Heisenberg chain of four spins with a mode that stretches one bond

With Pauli matrices X, Y, Z, and no cut-off on the quanta, whose energy is the unit,
H = h + a†a + gV(a + a†), g = 0.6,
h = 0.25(X₁ + X₂ + X₃ + X₄) + 0.25(X₁X₂ + Y₁Y₂ + Z₁Z₂ + X₂X₃ + Y₂Y₃ + Z₂Z₃ + X₃X₄ + Y₃Y₄ + Z₃Z₄),
V = X₂X₃ + Y₂Y₃ + Z₂Z₃.
Enclose the lowest energy E.

Bounds are rounded outwards (lower ones down, upper ones up). Gaps come from the printed numbers.

h has the lowest level −1.616. With |A|² = A†A, dropping |a + gV|² leaves h − 0.36V² ≥ −4.554, where
V² = 3 − 2(X₂X₃ + Y₂Y₃ + Z₂Z₃).
The bound ignores the commutators
C = [h, V] = −0.5i(X₁Y₂Z₃ − X₁Z₂Y₃ − Y₁X₂Z₃ + Y₁Z₂X₃ + Z₁X₂Y₃ − Z₁Y₂X₃ − X₂Y₃Z₄ + X₂Z₃Y₄ + Y₂X₃Z₄ − Y₂Z₃X₄ − Z₂X₃Y₄ + Z₂Y₃X₄),
D = [V, C] = −2(X₁X₂ + Y₁Y₂ + Z₁Z₂ − X₁X₃ − Y₁Y₃ − Z₁Z₃ − X₂X₄ − Y₂Y₄ − Z₂Z₄ + X₃X₄ + Y₃Y₄ + Z₃Z₄),
C†C = 3 − 0.5(X₁X₂ + Y₁Y₂ + Z₁Z₂ + X₁X₃ + Y₁Y₃ + Z₁Z₃ + X₂X₄ + Y₂Y₄ + Z₂Z₄ + X₃X₄ + Y₃Y₄ + Z₃Z₄) − X₁X₄ − Y₁Y₄ − Z₁Z₄ − X₂X₃ − Y₂Y₃ − Z₂Z₃ + X₁X₂X₃X₄ + Y₁Y₂Y₃Y₄ + Z₁Z₂Z₃Z₄ + 0.5(X₁X₂Y₃Y₄ + X₁X₂Z₃Z₄ + X₁Y₂X₃Y₄ + X₁Z₂X₃Z₄ + Y₁X₂Y₃X₄ + Y₁Y₂X₃X₄ + Y₁Y₂Z₃Z₄ + Y₁Z₂Y₃Z₄ + Z₁X₂Z₃X₄ + Z₁Y₂Z₃Y₄ + Z₁Z₂X₃X₄ + Z₁Z₂Y₃Y₄).

Eigenstates have ⟨[H, Va]⟩ = ⟨(C − V)a − gV²⟩ = 0. Adding cg times this and its adjoint turns the square into |a + g(1 − c)V − gcC|², and leaves h − g²[(1 + c²)V² − c(1 − c)D + c²C†C]. Its lowest level, a lower bound on E for any c, is at least −4.542 at c = 0.02, −4.539 at 0.03, −4.536 at 0.05, −4.552 at 0.1 and −4.600 at 0.15 (near the best of eleven values tried, 7 ms in all). For c = 0.05 the operator is
h − 0.3609V² + 0.0171D − 0.0009C†C = −1.0854 + 0.25(X₁ + X₂ + X₃ + X₄) + 0.21625(X₁X₂ + Y₁Y₂ + Z₁Z₂ + X₃X₄ + Y₃Y₄ + Z₃Z₄) + 0.03465(X₁X₃ + Y₁Y₃ + Z₁Z₃ + X₂X₄ + Y₂Y₄ + Z₂Z₄) + 0.0009(X₁X₄ + Y₁Y₄ + Z₁Z₄) + 0.9727(X₂X₃ + Y₂Y₃ + Z₂Z₃) − 0.0009(X₁X₂X₃X₄ + Y₁Y₂Y₃Y₄ + Z₁Z₂Z₃Z₄) − 0.00045(X₁X₂Y₃Y₄ + X₁X₂Z₃Z₄ + X₁Y₂X₃Y₄ + X₁Z₂X₃Z₄ + Y₁X₂Y₃X₄ + Y₁Y₂X₃X₄ + Y₁Y₂Z₃Z₄ + Y₁Z₂Y₃Z₄ + Z₁X₂Z₃X₄ + Z₁Y₂Z₃Y₄ + Z₁Z₂X₃X₄ + Z₁Z₂Y₃Y₄).

The adiabatic bound works with the coordinate q = (a + a†)/2 instead. The zero-point energy of an oscillator of frequency κ gives a†a ≥ (1 − κ²)q² − (1 − κ)/2, and what is left can be minimized at each q. The lowest level of h + 1.2qV is concave in q, so it lies above its chords, and its slope is at most 3.6 in size. At q = −2.4, −2, …, 2.4 it is at least −3.695, −3.228, −2.767, −2.318, −1.897, −1.563, −1.617, −2.774, −4.182, −5.607, −7.039, −8.474, −9.91. With κ = 0.1 the worst piece is −1.299 − 3.5875q + 0.99q² − 0.45, at q ≈ 1.812, so E ≥ −5.000. A finer and wider grid gives −4.999 at κ = 0.1, and a coherent state at q = 1.8 gives E ≤ −4.515.

Ritz gives −2.695 with 1 quantum, −3.413 with 2, −4.134 with 4, −4.496 with 8 and −4.5176368 with 16. From below, E ≥ x if every 16×16 pivot Fₙ = h + n − x − (n + 1)g²VFₙ₊₁⁻¹V is positive, where a completed square shows Fₙ ≥ n/2 for large n. With that and Ritz at 31 quanta, E is in [−4.5176376, −4.5176375] (40 ms). Relative to the shift from h's level (≈ 2.90) the gaps are 1.3% (square), 0.63% (commutator) and 17% (adiabatic).

uncertified means | h | V² | D | C†C
lowest level at c = 0 | −1.36 | 8.87 | 2.00 | 4.00
at c = 0.05 | −1.33 | 8.93 | 1.47 | 4.00
Ritz state, with ⟨a†a⟩ ≈ 3.2 | −1.30 | 8.97 | 0.88 | 4.00

As g varies, with the lower bounds on the left:
g | square | commutator (c) | adiabatic (κ) | E | coherent state
0.15 | −1.734 | −1.700 (0.2) | −1.896 (0.6) | [−1.678, −1.677] | −1.644
0.3 | −2.195 | −2.176 (0.1) | −2.564 (0.3) | [−2.149, −2.148] | −2.137
0.45 | −3.165 | −3.146 (0.1) | −3.582 (0.15) | [−3.120, −3.119] | −3.114
0.6 | −4.554 | −4.536 (0.05) | −4.999 (0.1) | [−4.518, −4.517] | −4.515
0.9 | −8.574 | −8.563 (0.03) | −9.046 (0.05) | [−8.553, −8.552] | −8.552
1.2 | −14.230 | −14.224 (0.02) | −14.718 (0) | [−14.218, −14.217] | −14.207